From DQG towards DQG+T1+T2, one inequality at a time: oxamide (C₂H₄N₂O₂), (8e, 8o)

The model geometry is planar C2h, with these bond lengths in Å: C1–N1, C2–N2 1.34; C1–O1, C2–O2 1.21; C1–C2 1.54; N1–H1, N2–H4 1.01; N1–H2, N2–H3 1.01. Angles: C2–C1–N1 112°, O1–C1–N1 126°, H1–N1–C1 117°, H2–N1–C1 122°. Dihedrals: N2–C2–C1–N1 180°, C2–C1–N1–H1 0°. H is the Coulomb Hamiltonian of 8 electrons in the 8 natural orbitals of a ¹Ag CASSCF/cc-pVDZ solution, with 19 inner orbitals (9 ag, 1 bg, 1 au, 8 bu) kept full. This finite model is defined by its integrals in double precision, and its lower bounds say nothing about the continuum.

Orbitals (C2h labels; main atomic weights):
1 (bu): σ(N1–H2, N2–H3); N 2p 48%, H2/H3 1s 35%
2 (ag): σ(N1–H2, N2–H3); N 2p 49%, H2/H3 1s 37%
3 (au): π(C–O, C–C); O 2p 66%, C 2p 24%
4 (bg): mixed π; O 2p 77%, C 2p 18%
5 (au): π*(C–N, C–O); C 2p 50%, O 2p 32%
6 (bg): π*(C–O, C–C); C 2p 59%, O 2p 21%, non-valence 13%
7 (bu): σ*(N1–H2, N2–H3); H2/H3 1s 60%, N 2p 23%
8 (ag): σ*(N1–H2, N2–H3); H2/H3 1s 58%, N 2p 24%

The determinant Φ with occupations |22220000⟩ lies at −336.7556 hartree. E is H's lowest singlet eigenvalue, in millihartree (mEh) from there, and −E will be called the correlation energy. Starting from the DQG lower bound, how much does each short violated inequality of type T1 or T2 buy?

Energy bounds are rounded outwards (lower ones down, upper ones up). The gaps and percentages that follow come from the printed numbers.

⟨H⟩ is linear in the one- and two-electron density matrices (the moments), so its minimum under conditions that every state obeys is a lower bound, here certified in interval arithmetic. The minimizing moments are called the optimum. With annihilators a, occupations n = a†a and their total N, ⟨B†B⟩ ≥ 0 for any linear combination B of monomials aa (D), a†a† (Q) or a†a (G). For aaa (T1) or a†aa (T2), the three-electron terms cancel in ⟨B†B + BB†⟩ ≥ 0. The moments are spin-invariant, and obey the sum rules ⟨X(N − 8)⟩ = ⟨XS_z⟩ = 0 for X = 1 or a†a.

Full CI (468 ¹Ag functions) gives a state Ψ with the leading weights |22220000⟩ 0.934, |22111100⟩ 0.023, |22202000⟩ 0.0099, |22022000⟩ 0.0083, |11220011⟩ 0.0076, |22200200⟩ 0.0041 and occupations 1.984, 1.983, 1.951, 1.947, 0.062, 0.041, 0.016, 0.016. Ψ proves E ≤ −89.5073 and is numerically exact, so a lower bound's gap to that is its own slack. DQG gives E ≥ −90.124, a gap of 0.69% of the correlation energy, and DQG+T1+T2 gives E ≥ −89.5124 (0.0057%, in 1.2 s). Each step below finds a few monomials that expose a violation in the last optimum, imposes the condition on all their combinations (a small block of its matrix), and minimizes again. Progress is given as a share of the way from DQG to DQG+T1+T2. Moments are uncertified, and those of the DQG optimum include the occupations 1.984, 1.983, 1.951, 1.946, 0.063, 0.041, 0.017, 0.017.

Step 1. The optimum violates T1 on orbitals 1 [σ(N1–H2, N2–H3)], 3 [π(C–O, C–C)], 4 [mixed π] and 6 [π*(C–O, C–C)]. Take B₁ = a₃↓a₃↑a₁↑, B₂ = a₄↓a₄↑a₁↑ and B₃ = a₆↓a₆↑a₁↑ (braces are anticommutators).
rounded mean of | Ψ | DQG
{B₁†, B₁} = n₁↑n₃↑n₃↓ + (1−n₁↑)(1−n₃↑)(1−n₃↓) = 1 − n₁↑ − n₃↑ − n₃↓ + n₁↑n₃↑ + n₁↑n₃↓ + n₃↑n₃↓ | 0.956 | 0.967
{B₂†, B₂} = n₁↑n₄↑n₄↓ + (1−n₁↑)(1−n₄↑)(1−n₄↓) | 0.954 | 0.961
{B₃†, B₃} = n₁↑n₆↑n₆↓ + (1−n₁↑)(1−n₆↑)(1−n₆↓) | 0.016 | 0.003
{B₁†, B₂} = [n₁↑ + (1−n₁↑)]a†₃↑a†₃↓a₄↓a₄↑ = a†₃↑a†₃↓a₄↓a₄↑ | 0.013 | 0.014
{B₁†, B₃} = [n₁↑ + (1−n₁↑)]a†₃↑a†₃↓a₆↓a₆↑ = a†₃↑a†₃↓a₆↓a₆↑ | −0.061 | −0.068
{B₂†, B₃} = [n₁↑ + (1−n₁↑)]a†₄↑a†₄↓a₆↓a₆↑ = a†₄↑a†₄↓a₆↓a₆↑ | −0.065 | −0.065
For B = B₁ + B₂ + 10B₃, the last column gives ⟨B†B + BB†⟩ = 0.967 + 0.961 + 100×0.003 + 2×0.014 − 20×0.068 − 20×0.065 = −0.404, against 1.016 in Ψ. Then E ≥ −90.123, up by 0.001, and 0.2% of the way.

Step 2. The optimum violates T2 on orbitals 5 [π*(C–N, C–O)], 6 [π*(C–O, C–C)] and 7 [σ*(N1–H2, N2–H3)]. Take B₁ = a†₇↓a₅↓a₅↑ and B₂ = a†₇↓a₆↓a₆↑.
rounded mean of | Ψ | after step 1
{B₁†, B₁} = n₅↑n₅↓(1−n₇↓) + (1−n₅↑)(1−n₅↓)n₇↓ = n₇↓ + n₅↑n₅↓ − n₅↑n₇↓ − n₅↓n₇↓ | 0.0268 | 0.0207
{B₂†, B₂} = n₆↑n₆↓(1−n₇↓) + (1−n₆↑)(1−n₆↓)n₇↓ | 0.0162 | 0.0049
{B₁†, B₂} = [(1−n₇↓) + n₇↓]a†₅↑a†₅↓a₆↓a₆↑ = a†₅↑a†₅↓a₆↓a₆↑ | 0.0120 | 0.0133
In the last column the cross term's size exceeds the Cauchy–Schwarz limit √(0.0207×0.0049) = 0.0101. For B = B₁ − 2B₂, ⟨B†B + BB†⟩ = 0.0207 + 4×0.0049 − 4×0.0133 = −0.0129, against 0.0436 in Ψ. Then E ≥ −90.122, up by 0.001, and 0.3% of the way.

Step 3. The optimum violates T2 on orbitals 5 [π*(C–N, C–O)], 6 [π*(C–O, C–C)] and 8 [σ*(N1–H2, N2–H3)]. Take B₁ = a†₅↓a₈↑a₆↑ and B₂ = a†₆↓a₈↑a₅↑.
rounded mean of | Ψ | after step 2
{B₁†, B₁} = (1−n₅↓)n₆↑n₈↑ + n₅↓(1−n₆↑)(1−n₈↑) = n₅↓ − n₅↓n₆↑ − n₅↓n₈↑ + n₆↑n₈↑ | 0.0186 | 0.0242
{B₂†, B₂} = n₅↑(1−n₆↓)n₈↑ + (1−n₅↑)n₆↓(1−n₈↑) | 0.0079 | 0.0047
{B₁†, B₂} = −[n₈↑ + (1−n₈↑)]a†₆↑a†₆↓a₅↓a₅↑ = −a†₆↑a†₆↓a₅↓a₅↑ | −0.0120 | −0.0133
In the last column the cross term's size exceeds the Cauchy–Schwarz limit √(0.0242×0.0047) = 0.0107. For B = B₁ + 2B₂, ⟨B†B + BB†⟩ = 0.0242 + 4×0.0047 − 4×0.0133 = −0.0102, against 0.0022 in Ψ. Then E ≥ −90.121, up by 0.001, and 0.5% of the way.

Step 4. The optimum violates T1 on orbitals 1, 2 [σ(N1–H2, N2–H3)], 4 [mixed π] and 7, 8 [σ*(N1–H2, N2–H3)]. Take B₁ = a₈↓a₄↑a₁↑ and B₂ = a₇↓a₄↑a₂↑.
rounded mean of | Ψ | after step 3
{B₁†, B₁} = n₁↑n₄↑n₈↓ + (1−n₁↑)(1−n₄↑)(1−n₈↓) = 1 − n₁↑ − n₄↑ − n₈↓ + n₁↑n₄↑ + n₁↑n₈↓ + n₄↑n₈↓ | 0.0042 | 0.0055
{B₂†, B₂} = n₂↑n₄↑n₇↓ + (1−n₂↑)(1−n₄↑)(1−n₇↓) | 0.0041 | 0.0004
{B₁†, B₂} = [n₄↑ + (1−n₄↑)]a†₁↑a†₈↓a₇↓a₂↑ = a†₁↑a†₈↓a₇↓a₂↑ | −0.0040 | −0.0032
In the last column the cross term's size exceeds the Cauchy–Schwarz limit √(0.0055×0.0004) = 0.0015. For B = B₁ + 2B₂, ⟨B†B + BB†⟩ = 0.0055 + 4×0.0004 − 4×0.0032 = −0.0057, against 0.0046 in Ψ. Then E ≥ −90.120, up by 0.001, and 0.7% of the way.

Step 5. The optimum violates T2 on orbitals 1 [σ(N1–H2, N2–H3)], 3 [π(C–O, C–C)], 5 [π*(C–N, C–O)] and 6 [π*(C–O, C–C)]. Take B₁ = a†₁↓a₆↓a₆↑, B₂ = a†₁↓a₅↓a₅↑ and B₃ = a†₁↓a₃↓a₃↑.
rounded mean of | Ψ | after step 4
{B₁†, B₁} = (1−n₁↓)n₆↑n₆↓ + n₁↓(1−n₆↑)(1−n₆↓) = n₁↓ − n₁↓n₆↑ − n₁↓n₆↓ + n₆↑n₆↓ | 0.9601 | 0.9686
{B₂†, B₂} = (1−n₁↓)n₅↑n₅↓ + n₁↓(1−n₅↑)(1−n₅↓) | 0.9494 | 0.9557
{B₃†, B₃} = (1−n₁↓)n₃↑n₃↓ + n₁↓(1−n₃↑)(1−n₃↓) | 0.0203 | 0.0104
{B₁†, B₂} = [(1−n₁↓) + n₁↓]a†₆↑a†₆↓a₅↓a₅↑ = a†₆↑a†₆↓a₅↓a₅↑ | 0.0120 | 0.0133
{B₁†, B₃} = [(1−n₁↓) + n₁↓]a†₆↑a†₆↓a₃↓a₃↑ = a†₆↑a†₆↓a₃↓a₃↑ | −0.0612 | −0.0676
{B₂†, B₃} = [(1−n₁↓) + n₁↓]a†₅↑a†₅↓a₃↓a₃↑ = a†₅↑a†₅↓a₃↓a₃↑ | −0.0912 | −0.0908
For B = B₁ + B₂ + 10B₃, the last column gives ⟨B†B + BB†⟩ = 0.9686 + 0.9557 + 100×0.0104 + 2×0.0133 − 20×0.0676 − 20×0.0908 = −0.1771, against 0.9155 in Ψ. Then E ≥ −90.120, with no visible gain.

Step 6. The optimum violates T1 on orbitals 3 [π(C–O, C–C)], 4 [mixed π], 5 [π*(C–N, C–O)], 6 [π*(C–O, C–C)] and 7 [σ*(N1–H2, N2–H3)]. Take B₁ = a₇↑a₆↑a₄↑ and B₂ = a₇↑a₅↑a₃↑.
rounded mean of | Ψ | after step 5
{B₁†, B₁} = n₄↑n₆↑n₇↑ + (1−n₄↑)(1−n₆↑)(1−n₇↑) = 1 − n₄↑ − n₆↑ − n₇↑ + n₄↑n₆↑ + n₄↑n₇↑ + n₆↑n₇↑ | 0.0158 | 0.0198
{B₂†, B₂} = n₃↑n₅↑n₇↑ + (1−n₃↑)(1−n₅↑)(1−n₇↑) | 0.0095 | 0.0062
{B₁†, B₂} = [n₇↑ + (1−n₇↑)]a†₄↑a†₆↑a₅↑a₃↑ = a†₄↑a†₆↑a₅↑a₃↑ | −0.0122 | −0.0126
In the last column the cross term's size exceeds the Cauchy–Schwarz limit √(0.0198×0.0062) = 0.0111. For B = B₁ + 2B₂, ⟨B†B + BB†⟩ = 0.0198 + 4×0.0062 − 4×0.0126 = −0.0058, against 0.0050 in Ψ. Then E ≥ −90.119, up by 0.001, and 0.8% of the way.

Step 7. The optimum violates T1 on orbitals 1, 2 [σ(N1–H2, N2–H3)], 3 [π(C–O, C–C)] and 7, 8 [σ*(N1–H2, N2–H3)]. Take B₁ = a₇↑a₃↑a₁↑ and B₂ = a₈↑a₃↑a₂↑.
rounded mean of | Ψ | after step 6
{B₁†, B₁} = n₁↑n₃↑n₇↑ + (1−n₁↑)(1−n₃↑)(1−n₇↑) = 1 − n₁↑ − n₃↑ − n₇↑ + n₁↑n₃↑ + n₁↑n₇↑ + n₃↑n₇↑ | 0.0041 | 0.0054
{B₂†, B₂} = n₂↑n₃↑n₈↑ + (1−n₂↑)(1−n₃↑)(1−n₈↑) | 0.0039 | 0.0003
{B₁†, B₂} = [n₃↑ + (1−n₃↑)]a†₁↑a†₇↑a₈↑a₂↑ = a†₁↑a†₇↑a₈↑a₂↑ | −0.0040 | −0.0032
For B = B₁ + 2B₂, the last column gives ⟨B†B + BB†⟩ = 0.0054 + 4×0.0003 − 4×0.0032 = −0.0062, against 0.0037 in Ψ. Then E ≥ −90.103, up by 0.016, and 3.4% of the way.

Step 8. The optimum violates T2 on orbitals 2 [σ(N1–H2, N2–H3)], 3 [π(C–O, C–C)], 5 [π*(C–N, C–O)] and 6 [π*(C–O, C–C)]. Take B₁ = a†₂↓a₆↓a₆↑, B₂ = a†₂↓a₅↓a₅↑ and B₃ = a†₂↓a₃↓a₃↑.
rounded mean of | Ψ | after step 7
{B₁†, B₁} = (1−n₂↓)n₆↑n₆↓ + n₂↓(1−n₆↑)(1−n₆↓) = n₂↓ − n₂↓n₆↑ − n₂↓n₆↓ + n₆↑n₆↓ | 0.9599 | 0.9679
{B₂†, B₂} = (1−n₂↓)n₅↑n₅↓ + n₂↓(1−n₅↑)(1−n₅↓) | 0.9492 | 0.9560
{B₃†, B₃} = (1−n₂↓)n₃↑n₃↓ + n₂↓(1−n₃↑)(1−n₃↓) | 0.0206 | 0.0109
{B₁†, B₂} = [(1−n₂↓) + n₂↓]a†₆↑a†₆↓a₅↓a₅↑ = a†₆↑a†₆↓a₅↓a₅↑ | 0.0120 | 0.0132
{B₁†, B₃} = [(1−n₂↓) + n₂↓]a†₆↑a†₆↓a₃↓a₃↑ = a†₆↑a†₆↓a₃↓a₃↑ | −0.0612 | −0.0680
{B₂†, B₃} = [(1−n₂↓) + n₂↓]a†₅↑a†₅↓a₃↓a₃↑ = a†₅↑a†₅↓a₃↓a₃↑ | −0.0912 | −0.0903
For B = B₁ + B₂ + 11B₃, the last column gives ⟨B†B + BB†⟩ = 0.9679 + 0.9560 + 121×0.0109 + 2×0.0132 − 22×0.0680 − 22×0.0903 = −0.2134, against 1.0729 in Ψ. Then E ≥ −90.102, up by 0.001, and 3.6% of the way.

Some later steps, taken in the same way:
step | type | the block's lowest eigenvalue | E ≥ | of the way | gap over −E
10 | T2 | −0.0013 | −90.098 | 4.3% | 0.66%
15 | T1 | −0.0017 | −90.082 | 6.9% | 0.64%
20 | T1 | −0.00048 | −90.075 | 8.0% | 0.63%
30 | T2 | −0.00029 | −90.066 | 9.5% | 0.62%
40 | T1 | −0.00031 | −90.057 | 11% | 0.61%

At step 10, withdrawing the block of step 1, 2, 3, 4, 5, 6, 7 or 8 would cost under 0.001, under 0.001, 0.002, 0.001, under 0.001, 0.001, 0.013 or under 0.001 mEh. After step 40, the whole matrices still have an eigenvalue of −0.0029 in T1 and −0.0082 in T2.